The mercury atom with a weaker or stronger exclusion principle

The mercury atom has 80 electrons and a fixed nucleus, with H = Σᵢ(−½∇ᵢ² − 80/rᵢ) + W (continuum, nonrelativistic, atomic units), where W sums 1/rᵢⱼ over 3160 pairs. Suppose that the electrons were fermions with g spin states: g = 2 is the real case, and g = 80 has the same lowest energy as bosons. Bound the lowest energy E(g) for g = 1, 2, 3, 6, 12 and 80.

Bounds on energies and on their ratios are rounded outwards (lower ones down, upper ones up). Gaps and percentages come from the printed numbers.

Without W, shell n holds gn² particles at −3200/n²:

g | shell populations | Σ 1/(2n²) | E(g) ≥
1 | 1, 4, 9, 16, 25, 25 | 205/72 | −18223
2 | 2, 8, 18, 32, 20 | 22/5 | −28160
3 | 3, 12, 27, 38 | 91/16 | −36400
6 | 6, 24, 50 | 79/9 | −56178
12 | 12, 48, 20 | 118/9 | −83912
80 | 80 | 40 | −256000

Smearing the 80 electrons to Gaussians of width s lowers their repulsion, and their difference from a screening charge (charges q shaped like exp(−r²/a²)) has a positive Coulomb energy. Dropping that square gives Onsager's inequality W ≥ Σᵢu(rᵢ) − D, with u(r) = maxₛ[Σq erf(r/√(a² + s²))/r − 1/(√(2π)s)] and D = ΣΣqq′/√(π(a² + a′²)). That leaves independent electrons, whose lowest levels we add up. This holds for every g, with g(2l + 1) places in each level of −½∇² − 80/r + u.

For g = 1, (q, a) = (3.9, 0.043), (15.3, 0.16), (34.2, 0.5), (25.4, 1.6) gives D ≤ 4577.17 and, per electron, the lower bounds 1s −2931.04, 2s −568.56, 2p³ −560.22, 3s −170.45, 3p³ −165.50, 3d⁵ −155.80, 4s −55.92, 4p³ −53.14, 4d⁵ −47.69, 4f⁷ −39.79, 5s −17.33, 5p³ −15.87, 5d⁵ −13.04, 5f⁷ −9.04, 6s −4.70, 5g⁹ −4.13, 6p³ −4.03, 6d⁵ −2.79, 6f⁷ −1.19, 7s −0.97, 7p³ −0.75, 7d⁵ −0.41, so E(1) ≥ −7633.46 − 4577.17 ≥ −12211. Hartree–Fock for 1s 2s 2p³ 3s 3p³ 3d⁵ 4s 4p³ 4d⁵ 4f⁷ 5s 5p³ 5d⁵ 5f⁷ 5g⁹ 6s 6p³ 6d⁵ 6f⁷ 7s 7p³ 7d⁵ gives E(1) ≤ −12053.

For g = 2, (q, a) = (3.8, 0.027), (15.6, 0.1), (35.8, 0.33), (23.5, 0.99) gives D ≤ 7320.28 (the unrounded sum of self-energies near 213, 971, 1549, 223 and cross terms near 646, 464, 102, 1828, 416, 910) and, per electron, the lower bounds 1s² −2784.01, 2s² −470.61, 2p⁶ −454.32, 3s² −112.76, 3p⁶ −104.70, 3d¹⁰ −89.24, 4s² −24.97, 4p⁶ −21.39, 4d¹⁰ −14.69, 4f¹⁴ −5.65, 5s² −4.22, 5p⁶ −3.01, 5d¹⁰ −1.08, 6s² −0.71, so E(2) ≥ −11424.28 − 7320.28 ≥ −18745. Hartree–Fock for [Xe] 4f¹⁴ 5d¹⁰ 6s² gives E(2) ≤ −18408.

For g = 3, (q, a) = (2.7, 0.017), (11.5, 0.06), (29.2, 0.18), (33.6, 0.62) gives D ≤ 9297.30 and, per electron, the lower bounds 1s³ −2670.32, 2s³ −406.67, 2p⁹ −383.60, 3s³ −83.65, 3p⁹ −73.79, 3d¹⁵ −55.17, 4s³ −15.67, 4p⁹ −12.11, 4d¹⁵ −5.92, 5s³ −2.48, 5p⁸ −1.77, so E(3) ≥ −14692.38 − 9297.30 ≥ −23990. Hartree–Fock for 1s³ 2s³ 2p⁹ 3s³ 3p⁹ 3d¹⁵ 4s³ 4p⁹ 4d¹⁵ 5s³ 5p⁸ gives E(3) ≤ −23501.

For g = 6, (q, a) = (4.8, 0.015), (20.4, 0.059), (39.5, 0.22), (14.7, 0.58) gives D ≤ 14955.63 and, per electron, the lower bounds 1s⁶ −2414.90, 2s⁶ −281.20, 2p¹⁸ −243.80, 3s⁶ −30.22, 3p¹⁸ −19.21, 3d²⁶ −1.43, so E(6) ≥ −21129.28 − 14955.63 ≥ −36085. Hartree–Fock for 1s⁶ 2s⁶ 2p¹⁸ 3s⁶ 3p¹⁸ 3d²⁰ 4s⁶ gives E(6) ≤ −35202.

For g = 12, (q, a) = (6.7, 0.012), (8.8, 0.033), (41.3, 0.088), (21.7, 0.38) gives D ≤ 24018.32 and, per electron, the lower bounds 1s¹² −2053.58, 2s¹² −142.33, 2p³⁶ −91.23, 3s¹² −8.83, 3p⁸ −2.31, so E(12) ≥ −29759.64 − 24018.32 ≥ −53778. Hartree–Fock for 1s¹² 2s¹² 2p³⁶ 3s¹² 3p⁸ gives E(12) ≤ −52218.

For g = 80, (q, a) = (3.8, 0.0065), (22.4, 0.014), (35.9, 0.026), (17.7, 0.05) gives D ≤ 102998.38 (the unrounded sum of self-energies near 886, 14298, 19775, 2500 and cross terms near 6223, 5744, 1505, 30728, 8616, 12723) and, per electron, the lower bounds 1s⁸⁰ −372.14, so E(80) ≥ −29771.20 − 102998.38 ≥ −132770. Hartree–Fock for 1s⁸⁰ gives E(80) ≤ −126180. By hand, 80 copies of exp(−ζr) with ζ = 80 − 5 × 79/16 = 55.3125 give −80ζ²/2 ≤ −122378.

Each gap, split by evaluating the steps in the determinant, against its exchange and self-interaction energy X (uncertified):

g | gap | gap/upper bound's size | smearing loss | dropped square | the rest | X | gap/X
1 | 158 | 1.3% | 58 | 99 | 1 | 273 | 0.58
2 | 337 | 1.8% | 145 | 188 | 4 | 345 | 0.98
3 | 489 | 2.1% | 214 | 270 | 5 | 392 | 1.2
6 | 883 | 2.5% | 386 | 492 | 5 | 496 | 1.8
12 | 1560 | 3.0% | 660 | 887 | 13 | 642 | 2.4
80 | 6590 | 5.2% | 2496 | 4039 | 55 | 1275 | 5.2

Thomas–Fermi theory would make E proportional to g^(2/3), which ratios of the bounds can test.

g | (g/2)^(2/3) | E(g)/E(2), certified | that scaling is
1 | 0.630 | 0.642 to 0.664 | too small
3 | 1.310 | 1.253 to 1.304 | too large
6 | 2.080 | 1.877 to 1.961 | too large
12 | 3.302 | 2.785 to 2.922 | too large
80 | 11.696 | 6.731 to 7.213 | too large

So the exclusion principle costs the mercury atom between 107435 and 114362 hartree.